11 + 1 unequal charges on the sphere S² with the Coulomb repulsion 1/r

12 classical particles lie on the unit sphere in ℝ³: 11 of kind A with charge q = 1 and 1 of kind B with charge q = 3. A pair at chord distance r has the energy qq′ times 1/r. Enclose the lowest total energy E₀.

Bounds are rounded outwards (lower ones down, upper ones up). Unless stated otherwise, gaps come from the printed bounds, and shares of the gap are rounded so that they add up.

With t = x·y = 1 − r²/2, two unit charges have f(t) = 1/(2 − 2t)^(1/2). The zonal polynomials of S² are P₁ = t, P₂ = (3t² − 1)/2, P₃ = (5t³ − 3t)/2, P₄ = (35t⁴ − 30t² + 3)/8, … By the addition theorem, Σ_ij z_i z_j P_k(t_ij) ≥ 0 for any weights z.

First take z = q. Then any h = Σ c_k P_k ≤ f with c₁, c₂, … ≥ 0 gives E₀ ≥ [196c₀ − 20h(1)]/2, as Σq = 14 and Σq² = 20. That is the Delsarte–Yudin problem for M = 49/5 ≈ 9.8 equal particles. If their low multipoles vanished, a particle's partners would have Σ t^j = M⟨t^j⟩ − 1, with the uniform average ⟨t^j⟩, that is −1, 2.2667, −1, 0.96, −1, … The best h of degree m touches f at the nodes t of their Gauss or Radau rule, with weights w, and proves 10 Σ w f. The table uses the unrounded t and w.
m | t (w) | f(t) | lower bound
1 | −0.114 (8.8) | 0.6701 | 58.96
2 | −1 (2.09), 0.162 (6.71) | 0.5000, 0.7726 | 62.29
3 | −0.671 (3.88), 0.326 (4.92) | 0.5471, 0.8611 | 63.59
4 | −1 (0.48), −0.578 (3.67), 0.346 (4.64) | 0.5000, 0.5629, 0.8745 | 63.69

A single h touches f at the same t for all pairs, whatever their charges. Instead give pairs of the kinds a and b their own h_ab = c_ab + Σ G_k[a, b] P_k ≤ f. If the matrices G_k are positive semidefinite, each multipole term T_k = ½ Σ_ij q_i q_j G_k[a_i, a_j] P_k(t_ij) is nonnegative, and E is a constant plus Σ_pairs qq′(f − h_ab) + Σ T_k. A certificate of degree 4, checked in interval arithmetic, is
h_AA = 0.839 + 0.5474 P₁ + 0.3089 P₂ + 0.1422 P₃ + 0.0415 P₄
h_AB = 0.79179 + 0.4259 P₁ + 0.1704 P₂ + 0.0401 P₃ − 0.002 P₄
The lone B has no pair of its own, and G_k[B, B] = 0.3314, 0.094, 0.0114, 0.0001. The G_k pass an exact positivity test, with determinants 1.8×10⁻⁵, 4.4×10⁻⁷, 1.3×10⁻⁵, 1.5×10⁻⁷. The constant is qq′c_ab for each pair, less ½q² Σ_k G_k[a, a] for each particle:
E₀ ≥ 55 × 0.839 + 33 × 0.79179 − 5.5 × 1.04 − 4.5 × 0.4369 = 64.58802.

Semidefinite programs give the best certificates. The middle columns are the dual optimum's nearest shell with at least 0.05 partners, as t (partners), and are uncertified.
degree | A around A | A around B | lower bound | seconds
1 | −0.048 (10) | −0.218 (11) | 59.13 | 0.07
2 | 0.254 (7.62) | −0.004 (8.57) | 62.64 | 0.1
4 | 0.499 (4.57) | 0.151 (6.46) | 64.593 | 0.2
5 | 0.508 (4.36) | 0.208 (5.63) | 64.6794 | 0.2
9 | 0.51 (4.32) | 0.211 (5.59) | 64.6855 | 0.3
16 | 0.51 (4.31) | 0.212 (5.58) | 64.6859 | 0.8

The best of 800 numerical descents (point group C5v) has its nearest pairs in these ranges (up to four in a row).
pairs | t (partners) | energy of all such pairs
A around A | 0.54 to 0.49 (3.64), 0.35 (0.91), −0.26 (0.91), −0.32 (0.91) | 42.3102
A around B | 0.26 (5), −0.52 (5), −1 (1) | 22.4190
So 64.6859 ≤ E₀ ≤ 64.7292. Relative to the correlation energy (the 23.27 saved over random positions), the gap is 4.5% with a single h of degree 4, and with matrices 24% at degree 1, 9.0% at 2, 0.59% at 4, 0.21% at 5, 0.19% at 9 and 0.19% at 16.

From unrounded values, the last gap comes from T₅ (45%), f − h on AA pairs (28%), f − h on AB pairs (10%), T₈ (4%) and other terms, each no larger (13% in all). In the degree-16 certificate, the top eigenvectors of G₁, G₂, …, times the charges, weight a B 2.29, 1.58, 0.72, −0.28, −1.33 times as much as an A, against the charge ratio 3.